Ising square-lattice fragment of six spins with a mode that reaches two spins

With Pauli matrices X, Y, Z, and no cut-off on the quanta, whose energy is the unit,
H = h + a†a + gV(a + a†), g = 0.6,
h = 0.5(Z₁ + Z₂ + Z₃ + Z₄ + Z₅ + Z₆) − 0.25(Z₁Z₂ + Z₂Z₃ + Z₃Z₄ + Z₃Z₆ + Z₄Z₅ + Z₅Z₆),
V = X₂ + X₅.
Enclose the lowest energy E.

Bounds, which may include a small safety margin, are rounded outwards (lower ones down, upper ones up). Gaps come from the printed numbers.

h has the lowest level −4.500. With |A|² = A†A, dropping |a + gV|² leaves h − 0.36V² ≥ −5.346, where
V² = 2 + 2X₂X₅.
The bound ignores the commutators
C = [h, V] = i(Y₂ + Y₅) − 0.5i(Z₁Y₂ + Y₂Z₃ + Z₄Y₅ + Y₅Z₆),
D = [V, C] = −2(Z₂ + Z₅) + Z₁Z₂ + Z₂Z₃ + Z₄Z₅ + Z₅Z₆,
C†C = 3 − Z₁ − Z₃ − Z₄ − Z₆ + 0.5(Z₁Z₃ + Z₄Z₆) + 2Y₂Y₅ − Z₁Y₂Y₅ − Y₂Z₃Y₅ − Y₂Z₄Y₅ − Y₂Y₅Z₆ + 0.5(Z₁Y₂Z₄Y₅ + Z₁Y₂Y₅Z₆ + Y₂Z₃Z₄Y₅ + Y₂Z₃Y₅Z₆).

Eigenstates have ⟨[H, Va]⟩ = ⟨(C − V)a − gV²⟩ = 0. Adding cg times this and its adjoint turns the square into |a + g(1 − c)V − gcC|², and leaves h − g²[(1 + c²)V² − c(1 − c)D + c²C†C]. Its lowest level, a lower bound on E for any c, is at least −5.067 at c = 0.15, −5.029 at 0.2, −5.018 at 0.25, −5.035 at 0.3 and −5.158 at 0.4 (near the best of eleven values tried, 10 ms in all). For c = 0.25 the operator is
h − 0.3825V² + 0.0675D − 0.0225C†C = −0.8325 + 0.5225(Z₁ + Z₃ + Z₄ + Z₆) + 0.365(Z₂ + Z₅) − 0.1825(Z₁Z₂ + Z₂Z₃ + Z₄Z₅ + Z₅Z₆) − 0.01125(Z₁Z₃ + Z₄Z₆) − 0.765X₂X₅ − 0.045Y₂Y₅ − 0.25(Z₃Z₄ + Z₃Z₆) + 0.0225(Z₁Y₂Y₅ + Y₂Z₃Y₅ + Y₂Z₄Y₅ + Y₂Y₅Z₆) − 0.01125(Z₁Y₂Z₄Y₅ + Z₁Y₂Y₅Z₆ + Y₂Z₃Z₄Y₅ + Y₂Z₃Y₅Z₆).

The adiabatic bound works with the coordinate q = (a + a†)/2 instead. The zero-point energy of an oscillator of frequency κ gives a†a ≥ (1 − κ²)q² − (1 − κ)/2, and what is left can be minimized at each q. The lowest level of h + 1.2qV is concave in q, so it lies above its chords, and its slope is at most 2.4 in size. At q = 0, ±0.2, …, ±1.4 it is at least −4.501, −4.557, −4.719, −4.965, −5.273, −5.625, −6.007, −6.411. With κ = 0.25 the worst piece is −3.865 − 1.76q + 0.9375q² − 0.375, at q ≈ 0.939, so E ≥ −5.067. A finer and wider grid gives −5.063 at κ = 0.25, and a coherent state at q = 0.85 gives E ≤ −4.634.

Ritz gives −4.734 with 1 quantum, −4.813 with 2, −4.8573 with 4 and −4.8615933 with 8. From below, E ≥ x if every 64×64 pivot Fₙ = h + n − x − (n + 1)g²VFₙ₊₁⁻¹V is positive, where a completed square shows Fₙ ≥ n/2 for large n. With that and Ritz at 19 quanta, E is in [−4.8615984, −4.8615983] (70 ms). Relative to the shift from h's level (≈ 0.362) the gaps are 134% (square), 43% (commutator) and 56% (adiabatic).

uncertified means | h | V² | D | C†C
lowest level at c = 0 | −4.38 | 2.68 | 7.53 | 5.29
at c = 0.25 | −4.36 | 2.74 | 7.43 | 5.02
Ritz state, with ⟨a†a⟩ ≈ 0.38 | −4.12 | 2.68 | 6.50 | 7.77

As g varies, with the lower bounds on the left:
g | square | commutator (c) | adiabatic (κ) | E | coherent state
0.15 | −4.546 | −4.526 (0.2) | −4.526 (0.95) | [−4.516, −4.515] | −4.499
0.3 | −4.689 | −4.607 (0.25) | −4.600 (0.82) | [−4.566, −4.565] | −4.499
0.45 | −4.946 | −4.760 (0.25) | −4.748 (0.55) | [−4.665, −4.664] | −4.499
0.6 | −5.346 | −5.018 (0.25) | −5.063 (0.25) | [−4.862, −4.861] | −4.634
0.9 | −6.694 | −6.216 (0.15) | −6.529 (0.1) | [−6.080, −6.079] | −6.048
1.2 | −8.887 | −8.549 (0.1) | −8.923 (0.05) | [−8.442, −8.441] | −8.432